H in an anisotropic trap, odd in z: a lower bound from the local energy, built term by term

An electron moves at distance r from a charge 1 fixed at the origin, and at distance ρ from the z axis. A harmonic trap centred on the origin has frequency 0.15 along z and 0.04 across. E is the lowest level with angular momentum 0 about the z axis that is odd in z. In atomic units
  H = −∇²/2 + V, with V = −1/r + ρ²/1250 + 9z²/800.
A large variational calculation gives E ≈ −0.013625 (computed). The task is to prove a lower bound without a basis set.

The configurations are 0 ≤ ρ ≤ r, and V = −1/r + 9r²/800 − 209ρ²/20000. The lowest state is unique and has no nodes beyond those that its symmetry forces, so it is χ times a function of r and ρ, where χ = z. As ∇²χ = 0, ∇²(χf) = χΔf, where Δf = ∇²f + 2∇χ·∇f/χ. Then
  |∇r|² = 1, |∇ρ|² = 1, ∇r·∇ρ = ρ/r, Δr = 4/r, Δρ = 1/ρ.

The local energy of φ = χ exp(−S) is
  W = Hφ/φ = V + ΔS/2 − |∇S|²/2.
For any state ψ of this form, integration by parts gives ⟨ψ|H − W|ψ⟩ = ∫|∇ψ − ψ∇φ/φ|²/2 ≥ 0, so E ≥ inf W (Barta's inequality). Here S must be finite inside the region. It may have cusps, but no kink across a surface, which would add a delta function to W. W is concave in the coefficients of S, so optimizing them is a convex problem with one constraint for each configuration, and only a few constraints are active. Adding a multiple of f to S changes W at the rate Δf/2 − ∇S·∇f. It can raise the best bound by at most its coefficient times the sum of these rates, weighted by the active constraints' Lagrange multipliers. Limits are for ε → 0⁺. Where W diverges, the constraint is that its leading coefficient is not negative, and the rates are those of that coefficient. The rates use the printed coefficients. Multipliers and optimized values are only computed. The multipliers add up to 1, apart from those where W diverges, and negligible ones are left out. “Proved” means that W ≥ the bound, with its denominators cleared, was verified rigorously for all configurations by Bernstein subdivision. Proved bounds are rounded down, and the gaps and their percentages come from the bounds and E as printed.

Start with S = αr, for which
  W = (2α − 1)/r − α²/2 + 9r²/800 − 209ρ²/20000.
With α = 0.54, E ≥ −0.114 is proved, which leaves a gap of 0.10 to the computed E.
At the optimum, the active constraint is:
  (1) r = 3.7, ρ = 3.7 (perpendicular to the axis): multiplier 1
Constraint (1) lies on r = ρ, where
  W = (2α − 1)/ρ − α²/2 + ρ²/1250.

Each new term comes from a scan of simple ones, with constants sized from the variational wave function. Every candidate in turn is added, with all the coefficients roughly optimized, and one is picked by how much of the gap it closes, with a penalty for a long Δf. The other candidates shown are sampled afterwards, favouring those that gain, but leaving out any that beat it or nearly tie. Pairs of the candidates shown are tried too, though some may be skipped. A pair is kept only if it looks clearly better than those tried that include the term picked and have no tiny coefficient. The search also tries dropping a term that it added earlier, or changing any constant in it. These tries are reported only when they are adopted.

Round 1. About 80 candidates are tried for a term βf, including these:
  f = rρ²/(10 + r²), Δf = 4r/(10 + r²) + 8ρ²/(r(10 + r²)) − 22rρ²/(10 + r²)² + 8r³ρ²/(10 + r²)³.
  f = (r² − ρ²)²/(3 + r)³, Δf = 4(45r + 3r² + 27ρ² − r³ + 6rρ²)(r² − ρ²)/(r(3 + r)⁵).
  f = r(r² − ρ²)/(3 + r), Δf = 6(21r² − 12ρ² + 9r³ − 3rρ² + r⁴)/(r(3 + r)³).
  f = ln(20 + r² − ρ²), Δf = 6/(20 + r² − ρ²) − 4r²/(20 + r² − ρ²)² + 4ρ²/(20 + r² − ρ²)².
With all the coefficients optimized again:
  f | rate at (1) | best β | bound
  rρ²/(10 + r²) | −0.42 | −0.14 | −0.056
  (r² − ρ²)²/(3 + r)³ | 0 | no gain (meaning under about 1% of what is left to gain)
  r(r² − ρ²)/(3 + r) | 1.7 | 0.056 | −0.027
  ln(20 + r² − ρ²) | 0.15 | 0.54 | −0.046
Keep r(r² − ρ²)/(3 + r), so that S = αr + βr(r² − ρ²)/(3 + r).
With β = 0.056 and α = 0.56, E ≥ −0.0276 is proved, which leaves a gap of 0.014.
At the optimum, the active constraints are:
  (1) r = 2.53, ρ = 2.53 (perpendicular to the axis): multiplier 0.63
  (2) r = 4, ρ = 0 (along the axis): multiplier 0.37
Constraint (2) lies on ρ = 0, where
  W = (2α − 1)/r + 9r²/800 + 7βr/(3 + r) − 5βr²/(3 + r)² + βr³/(3 + r)³ − (α + 3βr²/(3 + r) − βr³/(3 + r)²)²/2.

Round 2. About 80 candidates are tried for a term γf, including these:
  f = rρ²/(50 + r²), Δf = 4r/(50 + r²) + 8ρ²/(r(50 + r²)) − 22rρ²/(50 + r²)² + 8r³ρ²/(50 + r²)³.
  f = rρ²/(10 + r), Δf = 4r/(10 + r) + 8ρ²/(r(10 + r)) − 10ρ²/(10 + r)² + 2rρ²/(10 + r)³.
  f = ρ, Δf = 1/ρ. It makes εW → γ/2 at r = 5 + ε, ρ = ε, so γ ≥ 0.
  f = rρ²/(10 + r²).
With all the coefficients optimized again:
  f | rates at (1), (2) | weighted sum | best γ | bound
  rρ²/(50 + r²) | 0.039, 0.12 | 0.069 | 0.097 | −0.0213
  rρ²/(10 + r) | 0.22, 0.57 | 0.35 | 0.015 | −0.0219
  ρ | −0.36, +∞ | +∞ | 0.0019 | −0.0267
  rρ²/(10 + r²) | −0.13, 0.31 | 0.033 | no gain
Keep rρ²/(50 + r²), so that S = αr + βr(r² − ρ²)/(3 + r) + γrρ²/(50 + r²).
With γ = 0.1, β = 0.0614 and α = 0.54, E ≥ −0.0215 is proved, which leaves a gap of 0.0079.
At the optimum, the active constraints are:
  (1) r = 2.06, ρ = 2.06 (perpendicular to the axis): multiplier 0.47
  (2) r = 4.5, ρ = 4.5 (perpendicular to the axis): multiplier 0.29
  (3) r = 4.9, ρ = 0 (along the axis): multiplier 0.24

Round 3. About 80 candidates are tried for a term δf, including these:
  f = ln(2 + r² − ρ²), Δf = 6/(2 + r² − ρ²) − 4r²/(2 + r² − ρ²)² + 4ρ²/(2 + r² − ρ²)².
  f = ρ²/(1 + r), Δf = 4/(1 + r) − 8ρ²/(r(1 + r)²) + 2ρ²/(1 + r)³.
  f = ln(1 + r), Δf = 4/(r(1 + r)) − 1/(1 + r)².
  f = ln(5 + r²), Δf = 10/(5 + r²) − 4r²/(5 + r²)².
  f = ρ²/(1 + r)², Δf = 4/(1 + r)² − 16ρ²/(r(1 + r)³) + 6ρ²/(1 + r)⁴.
With all the coefficients optimized again:
  f | rates at (1), (2), (3) | weighted sum | best δ | bound
  ln(2 + r² − ρ²) | 1.5, 1.5, −0.33 | 1.1 | 0.018 | −0.0159
  ρ²/(1 + r) | −0.58, −0.70, 0.34 | −0.39 | −0.016 | −0.0176
  ln(1 + r) | 0.0801, −0.0466, −0.112 | −0.0027 | −0.064 | −0.0211
  ln(5 + r²) | 0.19, −0.083, −0.22 | 0.012 | 0.068 | −0.0206
  ρ²/(1 + r)² | −0.30, −0.12, 0.057 | −0.16 | −0.034 | −0.0166
Keep ln(2 + r² − ρ²), so that S = αr + βr(r² − ρ²)/(3 + r) + γrρ²/(50 + r²) + δ ln(2 + r² − ρ²).
With δ = 0.018, γ = 0.117, β = 0.062 and α = 0.5175, E ≥ −0.016 is proved, which leaves a gap of 0.0024.
At the optimum, the active constraints are:
  (1) r = 4.07, ρ = 3.24 (at 53° to the axis): multiplier 0.59
  (2) r = 1.52, ρ = 1.14 (at 49° to the axis): multiplier 0.25
  (3) r = 4.2, ρ = 0 (along the axis): multiplier 0.16

Round 4. About 80 candidates are tried for a term ηf, including these:
  f = ρ²/r, Δf = 4/r − 6ρ²/r³.
  f = ρ²/(r(1 + r)), Δf = 4/(r(1 + r)) − 6ρ²/(r³(1 + r)) − 6ρ²/(r²(1 + r)²) + 2ρ²/(r(1 + r)³).
  f = ρ²/(1 + r).
  f = ln(50 + r²), Δf = 10/(50 + r²) − 4r²/(50 + r²)².
  f = ρ²/(2 + ρ²), Δf = −8(ρ² − 2)/(2 + ρ²)³.
  f = r²/(5 + r²), Δf = 10(25 + r²)/(5 + r²)³.
  f = ρ²/(5 + r²), Δf = 4/(5 + r²) − 18ρ²/(5 + r²)² + 8r²ρ²/(5 + r²)³.
With all the coefficients optimized again:
  f | rates at (1), (2), (3) | weighted sum | best η | bound
  ρ²/r | −0.30, −0.080, 0.48 | −0.12 | −0.0040 | −0.01564
  ρ²/(r(1 + r)) | −0.044, −0.17, 0.092 | −0.054 | −0.011 | −0.01554
  ρ²/(1 + r) | −0.26, 0.087, 0.38 | −0.071 | −0.0046 | −0.01573
  ln(50 + r²) | −0.018, 0.061, −0.045 | −0.0026 | −0.12 | −0.01580
  ρ²/(2 + ρ²) | −0.058, −0.092, 1 | 0.10 | no gain
  r²/(5 + r²) | −0.040, 0.19, −0.055 | 0.015 | 0.032 | −0.01572
  ρ²/(5 + r²) | −0.058, 0.0014, 0.088 | −0.020 | −0.012 | −0.01577
Keep ρ²/(r(1 + r)), so that S = αr + βr(r² − ρ²)/(3 + r) + γrρ²/(50 + r²) + δ ln(2 + r² − ρ²) + ηρ²/(r(1 + r)).
With η = −0.01, δ = 0.01, γ = 0.11, β = 0.0613 and α = 0.5231, E ≥ −0.01563 is proved, which leaves a gap of 0.0020.
At the optimum, the active constraints are:
  (1) r = 4.36, ρ = 3.86 (at 62° to the axis): multiplier 0.42
  (2) r = 1.75, ρ = 1.23 (at 45° to the axis): multiplier 0.28
  (3) r = 4, ρ = 0 (along the axis): multiplier 0.28
  (4) r = 1, ρ = 0 (along the axis): multiplier 0.02

Round 5. About 80 candidates are tried for a term ζf, including these:
  f = rρ²/(3 + r), Δf = 4r/(3 + r) + 8ρ²/(r(3 + r)) − 10ρ²/(3 + r)² + 2rρ²/(3 + r)³.
  f = r²/(50 + r²), Δf = 10/(50 + r²) − 18r²/(50 + r²)² + 8r⁴/(50 + r²)³.
  f = ρ²/(5 + ρ²), Δf = −20(ρ² − 5)/(5 + ρ²)³.
  f = ln(5 + r² − ρ²), Δf = 6/(5 + r² − ρ²) − 4r²/(5 + r² − ρ²)² + 4ρ²/(5 + r² − ρ²)².
  f = ρ²/(2 + ρ²).
  f = ρ³/r, Δf = 9ρ/r − 8ρ³/r³.
  f = rρ²/(10 + r²).
The rates are left out, because not all their weighted sums are reliable.
With all the coefficients optimized again:
  f | best ζ | bound
  rρ²/(3 + r) | 0.011 | −0.01519
  r²/(50 + r²) | −0.11 | −0.01541
  ρ²/(5 + ρ²) | 0.0030 | −0.01539
  ln(5 + r² − ρ²) | 0.013 | −0.01545
  ρ²/(2 + ρ²) | 0.00098 | −0.01544
  ρ³/r | −0.00090 | −0.01523
  rρ²/(10 + r²) | no gain
Keep rρ²/(3 + r), so that S = αr + βr(r² − ρ²)/(3 + r) + γrρ²/(50 + r²) + δ ln(2 + r² − ρ²) + ηρ²/(r(1 + r)) + ζrρ²/(3 + r).
With ζ = 0.011, η = −0.008, δ = 0.013, γ = 0.024, β = 0.0624 and α = 0.5187, E ≥ −0.01522 is proved, which leaves a gap of 0.0016.
At the optimum, the active constraints are:
  (1) r = 3.74, ρ = 3.05 (at 55° to the axis): multiplier 0.48
  (2) r = 1.9, ρ = 1.43 (at 49° to the axis): multiplier 0.24
  (3) r = 4.43, ρ = 0 (along the axis): multiplier 0.19
  (4) r = 6.19, ρ = 5.85 (at 71° to the axis): multiplier 0.05
  (5) r = 0.8, ρ = 0 (along the axis): multiplier 0.04

Round 6. About 70 candidates are tried for a term κf, including these:
  f = ρ³/r.
  f = rρ²/(5 + r²), Δf = 4r/(5 + r²) + 8ρ²/(r(5 + r²)) − 22rρ²/(5 + r²)² + 8r³ρ²/(5 + r²)³.
  f = ln(20 + r² − ρ²).
  f = rρ²/(10 + r²).
One more from the sample is left out, because its weighted sum of rates is unreliable.
With all the coefficients optimized again:
  f | rates at (1), (2), (3), (4), (5) | weighted sum | best κ | bound
  ρ³/r | −0.79, 0.82, 0, −5.7, 0 | −0.47 | −0.0011 | −0.01489
  rρ²/(5 + r²) | −0.29, 0.17, 0.36, −0.65, 0.28 | −0.051 | −0.0015 | −0.01514
  ln(20 + r² − ρ²) | 0.0227, 0.0833, −0.155, 0.0505, 0.0993 | 0.0079 | 0.036 | −0.01505
  rρ²/(10 + r²) | −0.22, 0.18, 0.30, −0.63, 0.15 | −0.031 | −0.0015 | −0.01516
Keep ρ³/r, so that S = αr + βr(r² − ρ²)/(3 + r) + γrρ²/(50 + r²) + δ ln(2 + r² − ρ²) + ηρ²/(r(1 + r)) + ζrρ²/(3 + r) + κρ³/r.
With κ = −0.001, ζ = 0.012, η = −0.013, δ = 0.0044, γ = 0.02, β = 0.062 and α = 0.5255, E ≥ −0.01494 is proved, which leaves a gap of 0.0013.

In all, S = 0.5255r + 0.062r(r² − ρ²)/(3 + r) + 0.02rρ²/(50 + r²) + 0.0044 ln(2 + r² − ρ²) − 0.013ρ²/(r(1 + r)) + 0.012rρ²/(3 + r) − 0.001ρ³/r
gives E ≥ −0.01494. The gap is 1.3% of the first one. Optimized, all the terms give −0.01489, and leaving out one that was added earlier would give:
  without r(r² − ρ²)/(3 + r): −0.058
  without rρ²/(50 + r²): −0.01507
  without ln(2 + r² − ρ²): −0.01511
  without ρ²/(r(1 + r)): −0.01553
  without rρ²/(3 + r): −0.01523